Dicke model of 5 qubits with a direct dipole coupling

N = 5 qubits with Pauli matrices X, Y, Z couple to an untruncated mode through q = a + a† and y = ΣXᵢ/√N. In units of a's quantum,
H = a†a + ΣZᵢ + 0.2qy + 0.25y².
Enclose the ground energy E over all spin sectors, and ⟨q²⟩.

Bounds and percentage ranges are rounded outwards (lower ends down, upper ends up). Gaps and percentage errors come from the printed numbers.

With |A|² = A†A, a†a = |a − a†|²/4 + q²/4 − 1/2, so the commuting coordinates x = (q, y) have the potential xᵀKx/4, with K = [1, 0.4; 0.4, 1]. The qubits' splitting is Δ = 2. If their total spin were an oscillator (Holstein–Primakoff), the squared frequencies would be the eigenvalues of diag(1, 2)(K + diag(0, 2)), so z² − 7z + 5.68 = 0 and z ≈ 0.937, 6.06. The unrounded roots estimate E as (Σ√z − 3)/2 − 5 ≈ −4.78488. A product state with ⟨X⟩ = 0, and each mode in its best Gaussian state, gives E ≤ −4.75000. Ritz's method on 486 permutation-symmetric states about it gives E ≤ −4.78181, a gain of C ≈ 0.0318.

From below, subtract |A|²/4 for one operator A on each mode and each qubit, as if the ground state were a Gaussian in x.
For a: A = (a − a†) + 0.985q + 0.12y. Its commutator leaves (0.985 − 1)/2 = −0.0075.
For a qubit: A = −icY + 1.353(X − y/√5) + (0.168q + 1.678y)/√5. Its own X has the weight 1.353 + (1.678 − 1.353)/5 = 1.418, so c = 2/1.418 ≈ 1.410437 makes the commutator supply Z. In the sum over the group, Σ(X − y/√N)² = N − y² and its cross terms cancel, so the group costs 5(c² + 1.353²)/4 ≤ 4.77493.
Let W's rows be the linear forms in x that end each A. What is left of K is
K + diag(0, 1.353²) − WᵀW = [0.001551, −0.000104; −0.000104, 0.000525].
That is positive semidefinite, with the nonzero pivots 0.0016, 5.2e-4, so E ≥ −0.0075 − 4.77493 = −4.78243.

With more digits, and with parts of W left out:
restriction | lower bound | gap/C | time
no x in the mode's A (adiabatic) | −5.272 | 15 | 10 ms
W diagonal | −4.968 | 5.9 | 10 ms
no q in the qubits' A | −4.806 | 0.76 | 10 ms
no y in the mode's A | −4.7862 | 0.14 | 10 ms
no restriction | −4.78192 | 0.0035 | 10 ms
The oscillator estimate is too low by 9.3% to 9.7% of C.

Re-optimized squares give H + 0.01q² ≥ −4.77175 and H − 0.01q² ≥ −4.7923. Subtracting E ≤ −4.78181 and dividing shows 1.006 ≤ ⟨q²⟩ ≤ 1.049 in the ground state, where a's vacuum has 1.

With one thing changed, and C taken afresh in each row:
change | product state's energy (⟨X⟩ = 0) | oscillator estimate | E | gap/C
mode–qubit couplings × 0.25 | −4.750000 | −4.775847 | [−4.772419, −4.772357] | 0.0028
× 0.5 | −4.750000 | −4.777632 | [−4.774294, −4.774225] | 0.0028
× 0.75 | −4.750000 | −4.780630 | [−4.777445, −4.777363] | 0.0030
× 1.5 | −4.75000 | −4.79738 | [−4.79506, −4.79488] | 0.0040
× 2 | −4.75000 | −4.81587 | [−4.81452, −4.81420] | 0.0050
each N × 4 | −19.750000 | −19.784880 | [−19.784174, −19.784143] | 9.1e-4
each N × 20 | −99.7500000 | −99.7848797 | [−99.7847411, −99.7847339] | 2.1e-4